Three gravitating masses, 1, 3 and 6

In the 3D continuum (ħ = 1), three particles with masses 1, 3 and 6 have
H = p₁²/2 + p₂²/6 + p₃²/12 − 3/r₁₂ − 6/r₁₃ − 18/r₂₃.
E is the bottom of the spectrum at zero total momentum.

Final and intermediate bounds are rounded outwards (lower ones down, upper ones up), with their coefficients rounded in the safe direction. Gaps come from the printed bounds.

1. Pairs. If the momentum k is conjugate to a separation r, then ak² − g/r is a hydrogen atom, so at least −g²/(4a). A sum of such terms is at least the sum of their minima. If each particle splits its kinetic energy equally among its pairs, they get a = 1/3, 7/24, 1/8, and E ≥ −(9/(1/3) + 36/(7/24) + 324/(1/8))/4 = −19197/28 ≥ −685.7.

2. Pairs at zero total momentum. Each of these momenta is conjugate to its pair's separation, and is squared using p₁ + p₂ + p₃ = 0:
k₁₂ = 0.97p₁ − 0.03p₂, k₁₂² = 0.97p₁² + 0.03p₂² − 0.0291p₃²
k₁₃ = p₁, k₁₃² = p₁²
k₂₃ = 0.644p₂ − 0.356p₃, k₂₃² = −0.229264p₁² + 0.644p₂² + 0.356p₃²
The kinetic energy is at least 0.19k₁₂² + 0.372k₁₃² + 0.249k₂₃², term by term:
p₁²: 0.97·0.19 + 0.372 − 0.229264·0.249 ≤ 1/2
p₂²: 0.03·0.19 + 0.644·0.249 ≤ 1/6
p₃²: −0.0291·0.19 + 0.356·0.249 ≤ 1/12
So E ≥ −(9/0.19 + 36/0.372 + 324/0.249)/4 ≥ −361.4.

3. Local energy. The positive ψ = exp(−9r₁₂/4 − 36r₁₃/7 − 36r₂₃) cancels every 1/r, and by Barta's inequality E is at least the least value of
Hψ/ψ = −27/8 − 108/7 − 324 − (81/7)·cos θ₁ − 27·cos θ₂ − (216/7)·cos θ₃,
where θᵢ is the triangle's angle at i. With unit vectors eᵢ along the opposite sides, taken round the triangle, Σ wᵢ cos θᵢ = w₁w₂w₃(Σ 1/wᵢ² − |Σ eᵢ/wᵢ|²)/2. Here that vector's length is at least 7/81 − 7/216 − 1/27 ≥ 0, so the cosine terms are largest on a line with particle 1 in the middle, where they give 216/7 + 27 − 81/7 = 324/7. So E ≥ −389.1.

4. A trial state. Any state's mean energy bounds E from above. Put r₁₂ = x + y, r₁₃ = x + z, r₂₃ = y + z, with volume r₁₂r₁₃r₂₃ dx dy dz. For the weight exp(−αx − βy − γz), let Π = αβγ. In units of 1/Π³, the overlap (the integral of 1) is 2(α + β + γ)(αβ + αγ + βγ) − 4Π, and the integral of 1/r₁₂ is 2α²β² + (α + β + γ)Π. By parts, ψ = e^(−F) has ⟨p²⟩ = ⟨∇²F⟩/2. Take ψ = exp(−r₁₂/2 − r₁₃ − 13r₂₃/2).
ψ² has (α, β, γ) = (3, 14, 15), Π = 630 and overlap 2·32·297 − 4·630 = 16488. 1/r₁₂ gives 2·42² + 20160 = 23688, 1/r₁₃ gives 2·45² + 20160 = 24210 and 1/r₂₃ gives 2·210² + 20160 = 108360.
Then p₁² gives (1/2)·23688 + 24210 = 36054, p₂² gives (1/2)·23688 + (13/2)·108360 = 716184 and p₃² gives 24210 + (13/2)·108360 = 728550. The kinetic energy is (1/2)·36054 + (1/6)·716184 + (1/12)·728550 = 396207/2 and the net attraction is 3·23688 + 6·24210 + 18·108360 = 2166804.
Multiplying the exponents by λ gives ⟨H⟩ ≤ 12.016λ² − 131.41λ. At λ ≈ 5.468, E ≤ −131.41²/(4·12.016) ≤ −359.2.

Result: −361.4 ≤ E ≤ −359.2. Relative to the trial state's total binding, 359.2, the gaps are 90.9% (equal shares), 0.61% (tuned shares) and 8.3% (local energy). A large basis gives −359.4 (uncertified), 2 above the lower bound and 0.2 below the upper.

Since ⟨k²⟩ ≥ ⟨1/r⟩², step 2 also shows that the true ground state has Σ a(⟨1/r⟩ − g/(2a))² ≤ 361.4 − 359.2 = 2.2. Hence
⟨1/r₁₂⟩ lies within √(2.2/0.19) of 3/(2·0.19), so between 4.49 and 11.30; the trial state has 7.86.
⟨1/r₁₃⟩ lies within √(2.2/0.372) of 6/(2·0.372), so between 5.63 and 10.50; the trial state has 8.03.
⟨1/r₂₃⟩ lies within √(2.2/0.249) of 18/(2·0.249), so between 33.1 and 39.2; the trial state has 35.9.

Second case. Three particles with masses 1, 3 and 6 have
H = p₁²/2 + p₂²/6 + p₃²/12 − 1/r₁₂ − 1/r₁₃ − 1/r₂₃.

1. Pairs. If each particle splits its kinetic energy equally among its pairs, they get a = 1/3, 7/24, 1/8, and E ≥ −(1/(1/3) + 1/(7/24) + 1/(1/8))/4 = −101/28 ≥ −3.608.

2. Pairs at zero total momentum.
k₁₂ = 3p₁/4 − p₂/4, k₁₂² = 3p₁²/4 + p₂²/4 − 3p₃²/16
k₁₃ = 5p₁/6 − p₃/6, k₁₃² = 5p₁²/6 − 5p₂²/36 + p₃²/6
k₂₃ = 0.6p₂ − 0.4p₃, k₂₃² = −0.24p₁² + 0.6p₂² + 0.4p₃²
The kinetic energy is at least 0.34k₁₂² + 0.356k₁₃² + 0.218k₂₃², term by term:
p₁²: (3/4)·0.34 + (5/6)·0.356 − 0.24·0.218 ≤ 1/2
p₂²: (1/4)·0.34 − (5/36)·0.356 + 0.6·0.218 ≤ 1/6
p₃²: −(3/16)·0.34 + (1/6)·0.356 + 0.4·0.218 ≤ 1/12
So E ≥ −(1/0.34 + 1/0.356 + 1/0.218)/4 ≥ −2.585.

3. Local energy. The positive ψ = exp(−3r₁₂/4 − 6r₁₃/7 − 2r₂₃) cancels every 1/r, and by Barta's inequality E is at least the least value of
Hψ/ψ = −3/8 − 3/7 − 1 − (9/14)·cos θ₁ − (1/2)·cos θ₂ − (2/7)·cos θ₃,
where θᵢ is the triangle's angle at i. Dropping the square leaves ((9/14)·(1/2)/(2/7) + (9/14)·(2/7)/(1/2) + (1/2)·(2/7)/(9/14))/2 = 6049/7056. So E ≥ −2.661.

4. A trial state. Take ψ = exp(−3r₁₂/2 − 2r₁₃ − 9r₂₃/2).
ψ² has (α, β, γ) = (7, 12, 13), Π = 1092 and overlap 2·32·331 − 4·1092 = 16816. 1/r₁₂ gives 2·84² + 34944 = 49056, 1/r₁₃ gives 2·91² + 34944 = 51506 and 1/r₂₃ gives 2·156² + 34944 = 83616.
Then p₁² gives (3/2)·49056 + 2·51506 = 176596, p₂² gives (3/2)·49056 + (9/2)·83616 = 449856 and p₃² gives 2·51506 + (9/2)·83616 = 479284. The kinetic energy is (1/2)·176596 + (1/6)·449856 + (1/12)·479284 = 609643/3 and the net attraction is 49056 + 51506 + 83616 = 184178.
Multiplying the exponents by λ gives ⟨H⟩ ≤ 12.085λ² − 10.952λ. At λ ≈ 0.4531, E ≤ −10.952²/(4·12.085) ≤ −2.481.

Result: −2.585 ≤ E ≤ −2.481. Relative to the trial state's total binding, 2.481, the gaps are 45.4% (equal shares), 4.2% (tuned shares) and 7.3% (local energy). A large basis gives −2.484 (uncertified).

Since ⟨k²⟩ ≥ ⟨1/r⟩², step 2 also shows that the true ground state has Σ a(⟨1/r⟩ − g/(2a))² ≤ 2.585 − 2.481 = 0.104. Hence
⟨1/r₁₂⟩ lies within √(0.104/0.34) of 1/(2·0.34), so between 0.91 and 2.03; the trial state has 1.32.
⟨1/r₁₃⟩ lies within √(0.104/0.356) of 1/(2·0.356), so between 0.86 and 1.95; the trial state has 1.39.
⟨1/r₂₃⟩ lies within √(0.104/0.218) of 1/(2·0.218), so between 1.60 and 2.99; the trial state has 2.25.